Torsional levels of 3-bromopropionitrile

Let φ be the Br–C–C–C dihedral angle of 3-bromopropionitrile (SMILES N#CCCBr). In cm⁻¹, on 2π-periodic functions,

H = −(d/dφ)F(d/dφ) + V, F = 0.851 + 0.367 cos φ + 0.343 cos 2φ + 0.165 cos 3φ + 0.082 cos 4φ,
V = 961 + 362 cos φ + 167 cos 2φ + 766 cos 3φ.

V was fitted to MP2/def2-TZVP energies along a relaxed scan (rms error 8 cm⁻¹), and F to the inverse reduced moment of inertia; the rounded numbers define H. Let E₀ < E₁ < … be the levels whose states are even in φ. Bound the ground level E₀ and the spacings above it, and find what they prove about the shape of 3-bromopropionitrile. All claims are about this model, not about experiment.

Bounds, including derived ones, the tabulated min U and any figure marked "at least", are rounded outwards (lower ones down, upper ones up). Percentages come from the printed numbers.

Between 0° and 180°, V peaks at 0° (2256.0) and 120° (1462.5). The well at 65° has V = 266.735 and V″ = 6941.65, so its harmonic quantum is √(2·0.612646·6941.65) = 92.226 and its harmonic ground level 312.848. The well at 180° has V = 0.000 and V″ = 6588.00, so its harmonic quantum is √(2·0.744000·6588.00) = 99.010 and its harmonic ground level 49.505.

For any S(φ), Barta's inequality with exp S gives E₀ ≥ min U, where U = V − (FS′)′ − FS′². A cosine series S makes U a polynomial in cos φ, whose minimum is checked by Sturm's theorem.

S = −22 cos φ gives U ≈ 796.6 + 322.6 cos φ + 295.4 cos 2φ + 761.9 cos 3φ + 14.4 cos 4φ + 15.5 cos 5φ + 9.9 cos 6φ, with the minima 25.4 at 66° and 16.4 at 180°.

S = −32.17 cos φ + 8.31 cos 2φ gives a U with the minima 48.553 at 73° and 48.546 at 175°.

S = −20.97008 cos φ + 17.069 cos 2φ + 2.637 cos 3φ gives a U with the minima 48.7207 at 45°, 48.7416 at 117° and 48.7029 at 175°.

cosines in S | best min U found | distance to the upper bound 48.783521, relative to the zero-point energy 48.8 | time
1 | 16.3 | 67% | 70 ms
2 | 48.54 | 0.50% | 100 ms
3 | 48.702 | 0.17% | 200 ms
4 | 48.78337 | 0.00031% | 300 ms

Excited levels need another argument. Keep cos mφ for m ≤ M. Within the omitted waves H ≥ 0.571m², and only the first 4 of them couple back, so a finite matrix bounds every level from below. That floor passes E₂ only from m ≈ √(313.3/0.571) = 23.4. The upper ends are Ritz values, and the results after this table use M = 56. Rows that would repeat the one above are left out.

M | E₀ | E₂ | time
8 | [−190, 92] | [−53, 605] | 10 ms
16 | [−93, 51] | [62, 317] | 10 ms
24 | [47.99, 48.80] | [206, 314] | 20 ms
32 | [48.783469, 48.783540] | [250, 314] | 30 ms
40 | [48.783520, 48.783521] | [313.293184, 313.293192] | 30 ms
48 | [48.783520, 48.783521] | [313.293190, 313.293191] | 50 ms

In this table Barta's bound with 4 cosines is passed at M = 32. The lowest harmonic level, 49.505, is too high by at least 0.72.

With E₁ in [240.5009, 240.5010], the spacing E₁ − E₀ is 191.71 to 191.72. The same truncation works in the other sector, where the bounds are subtracted before rounding. Among sin mφ, the lowest level is 96.923 to 96.924 above E₀. E₀ is about 1413.7 below the lowest peak, at 120°.

Which levels belong to the well at 65°? A Ritz vector's residual, over the certified distance to the neighbouring levels, bounds the error in any probability (Davis–Kahan), here by 8×10⁻⁷. The weights from 0° to 120°, with its symmetric images, are:

level | energy | weight
E₀ | [48.783520, 48.783521] | ≤ 0.001
E₁ | [240.5009, 240.5010] | ≤ 0.001
E₂ | [313.293190, 313.293191] | ≥ 0.999

So E₂ is the first of these levels to lie mostly in that range, and it is below the well's rim, 1462.5. That conformer of 3-bromopropionitrile is 264.50 to 264.51 cm⁻¹ above the ground level. Against the well at 180°, the minima alone would say 266.74, and the harmonic levels 263.34.

Gaps and ratios use the printed bounds unless stated. Intermediate decimals and uncertified values are each rounded from full precision, but the harmonic levels and the differences between wells use the printed ones.